Resonant atoms and molecules on the chain of fused hexagons at filling 1

Each site of the infinite chain of fused hexagons (two legs ABAB…, with rungs between the A sites) holds any number of atoms a and molecules b, with n = n_a + 2n_b. An A site (1/2 of all) has 2 leg bonds and 1 rung bond, and a B site has 2 leg bonds.
H = −Σ_leg K_ij − ½ Σ_rung K_ij + Σ u_i, with K_ij = a_i†a_j + ½b_i†b_j + h.c. and u = (3/2)n(n − 1) − (3/2)n_b − ¾(b†a² + h.c.).
Bound e, the lowest energy per site at mean density ⟨n⟩ = 1.

Bounds and percentage ranges are rounded outwards (lower ends down, upper ends up), and the tail's coefficients down. Gaps and other percentages come from the printed numbers.

Anderson's bound writes H as a sum of overlapping cluster Hamiltonians h, each at least its lowest level. Single bonds need no chemical potential here. Each h conserves N = Σ n, so small N can be diagonalized (levels at or near the minimum are rounded down, to certified floors). For the tail of large N, h is bounded by a sum of one-site floors, since ±K_ij ≤ n_i + n_j, and b†a² + h.c. ≤ 4n_b + ¼n_a(n_a − 1) gives u ≥ −(57/16)n + (21/16)n².
A leg bond, from A to B, has h = −K₁₂ + 0.4u₁ + ½u₂. On |0, b⟩, |0, a²⟩, |b, 0⟩, |a, a⟩, |a², 0⟩ it is [3/4, −(3/8)√2, −1/2, 0, 0; −(3/8)√2, 3/2, 0, −√2, 0; −1/2, 0, 0.6, 0, −0.3√2; 0, −√2, 0, 0, −√2; 0, 0, −0.3√2, −√2, 1.2]. For N = 0…5 the lowest levels are 0, −1, −1.4858, −1.42, −0.791, 0.442, and none is below 2.286 from there to N = 8. For whole n the floor is 0.525n² − 2.425n ≥ 3n − 14 on A and 0.65625n² − 2.78125n ≥ 3n − 12.625 on B, so h ≥ 3N − 26.625, which is at least 0.375 from N = 9 on.
A rung bond has h = −½K₁₂ + 0.2(u₁ + u₂). On |b, 0⟩, |a, a⟩, |a², 0⟩ (symmetrized) it is [0.05, 0, −0.15√2; 0, 0, −1; −0.15√2, −1, 0.6]. For N = 0…8 the lowest levels are 0, −0.5, −0.764, −0.7763, −0.531, −0.015, 0.776, 1.845, 3.193. For whole n the floor is 0.2625n² − 1.2125n ≥ n − 4.65 on each end, so h ≥ N − 9.3, which is at least −0.3 from N = 9 on.
So e ≥ −1.4858 + 1/4 × (−0.7763) ≥ −1.680.

For the star of bonds around an A site, let h be 0.97u + 0.3n at the centre, plus the mean of u + 0.47n − 2K over its 2 leg neighbours, plus 0.03u + 0.17n − 0.25K for its rung neighbour. For N = 0…7 the lowest levels are 0, −1.17, −1.799, −2.021, −2.0234, −1.923, −1.737, −1.469, and none is below −1.124 from there to N = 24. For whole n the floor is 1.2731n² − 5.4057n ≥ 1.2n − 8.3592 on the centre, 0.65625n² − 2.54625n ≥ 1.2n − 5.3325 on each of 2 tips and 0.039375n² − 0.18688n ≥ 1.2n − 12.207 on one tip, so h ≥ 1.2N − 31.2312, which is at least −1.2312 from N = 25 on. The stars add up to H with u replaced by u + 0.47n, so e ≥ −0.47 + 1/2 × (−2.0234) ≥ −1.482.

Trial states bound e from above. The best Gutzwiller product of one-site states that was found has probabilities P(0), P(1), … ≈ 0.238, 0.511, 0.220, 0.029, 0.002, <0.001, … with |⟨a⟩| = 0.95 and |⟨b⟩| = 0.12 on A, and 0.271, 0.525, 0.184, 0.019, 0.001, <0.001, … with |⟨a⟩| = 0.90 and |⟨b⟩| = 0.11 on B. From its unrounded amplitudes, on-site energy 0.66 and hopping −1.9499 give e ≤ −1.289. Products of clusters of 2 sites, holding 1/2 of the leg bonds, give −1.318. Matrix-product states of bond dimension 2, 4, 8 and 12 give −1.334, −1.369, −1.375 and −1.376.

In the table, a cluster's bonds first have equal weights within a class, each with its share of its ends. Then each u, n and bond gets its own weight. The chemical potential is optimized for every entry. Sectors up to the listed N (lower for a row's smaller clusters) are certified one by one, on symmetric states, which hold the lowest level by Perron–Frobenius. An asterisk means that the tail's floor is reached, so a higher N could do better. Gaps from the reweighted bounds to −1.376 are relative to T = 1.97, the size of the hopping energy in the matrix-product state.
clusters | sites | N ≤ | states in the largest sector | e ≥ (equal) | e ≥ (reweighted) | gap | seconds
bonds | 2, 2 | 18 | 385 | −1.678 | −1.677 | 15% | 0.4
pairs of adjacent bonds of one class + rung bonds | 3, 3, 2 | 14 | 1124 | −1.555 | −1.548 | 8.7% | 0.9
stars | 4, 3 | 23 | 105120 | −1.505 | −1.482* | 5.4% | 48

For the stars, leaving the weights of n, of u or of the bonds unoptimized gives −1.488, −1.503 or −1.499. With all weights free, also making equivalent sites agree on every P(n) up to n = 4 gives −1.476. Thus −1.476 ≤ e ≤ −1.376, and the Gutzwiller bound is too high by 4.4% to 9.5% of T.

With the hopping scaled by s, using reweighted pairs of adjacent bonds of one class + rung bonds:
s | e ≥ | Gutzwiller e ≤
1/4 | −0.183 | −0.072
1/2 | −0.577 | −0.396
3/4 | −1.046 | −0.818
5/4 | −2.069 | −1.788
3/2 | −2.602 | −2.303
2 | −3.689 | −3.363
As e is concave in s, the true hopping energy at s = 1 is at least (−3.689 + 1.376)/1 = −2.313 and at most (−1.376 + 0.577)/0.5 = −1.598.